Where the heavier nuclei go in HeH₅⁶⁺ as a piece of the triangular lattice

Sites 1–6 are fixed in the xy plane at (0,0), (2,0), (3,1), (5,1), (6,2) and (8,2), with x in units of 0.45 and y in units of 0.45√3. Arrangement I has He on 1; II has He on 2; III has He on 3. The other sites hold protons. An electron in ℝ³ has H = −½Δ − Σ Zᵢ/rᵢ in atomic units, Zᵢ being the 6 charges and rᵢ its distances to them. How do I, II and III rank by the ground energy E, and by E + U with the nuclear repulsion U?

Bounds are rounded outwards (lower ones down, upper ones up). Differences and the percentage come from the printed bounds.

First, each one's point group, its repulsion, and the upper bound from an atomic orbital exp(−Zᵢrᵢ) on the best site:
I (Cs): U = 6/0.9 + 5/√2.43 + 4/√5.67 + 3/√9.72 + 2/√15.39 is in [13.0260, 13.0261]. Site 1 feels the potential 1/0.9 + 1/1.56 + 1/2.38 + 1/3.12 + 1/3.92 ≈ 2.75, and gives E ≤ −4.65.
II (Cs): U = 7/0.9 + 5/√2.43 + 4/√5.67 + 3/√9.72 + 1/√15.39 is in [13.8822, 13.8823]. Site 2 feels the potential 2/0.9 + 1/1.56 + 1/2.38 + 1/3.12 ≈ 3.60, and gives E ≤ −5.42.
III (Cs): U = 7/0.9 + 6/√2.43 + 4/√5.67 + 2/√9.72 + 1/√15.39 is in [14.2030, 14.2031]. Site 3 feels the potential 2/0.9 + 2/1.56 + 1/2.38 ≈ 3.92, and gives E ≤ −5.74.

By Lieb's monotonicity theorem, E can't fall if none of the 15 distances shrinks. No matching of equal nuclei does that for any two of I, II and III.

Write E = −k²/2. Relative to −½Δ + k²/2, each k/rᵢ has the eigenvalue 1/n on the nth shell of Sturmians (hydrogen orbitals with exponent k) about its site. Raising these to 1/(N+1) past shell N can only strengthen the attraction, and dropping them only weaken it, so finite matrices enclose E (Birman–Schwinger). The table has these enclosures, and how many of the 3 pairs they order.
N | I | II | III | by E | by E+U | time
2 | [−7.00, −3.60] | [−7.21, −4.03] | [−7.23, −4.17] | 0 | 0 | 80 ms
4 | [−5.51, −4.60] | [−5.98, −5.10] | [−6.14, −5.42] | 0 | 0 | 90 ms
6 | [−5.24, −4.95] | [−5.77, −5.47] | [−5.99, −5.80] | 3 | 2 | 0.2 s
8 | [−5.18, −5.06] | [−5.72, −5.59] | [−5.959, −5.887] | 3 | 2 | 0.8 s
10 | [−5.156, −5.099] | [−5.694, −5.638] | [−5.948, −5.911] | 3 | 3 | 3.0 s

With the best bounds above, the differences in E are II − III in [0.217, 0.310] and I − II in [0.48, 0.60]. So III < II < I. The widest enclosure is 7.5% of the least difference between III and I, 0.755. The differences in E + U are II − I in [0.26, 0.38] and III − II in [0.010, 0.104]. So I < II < III.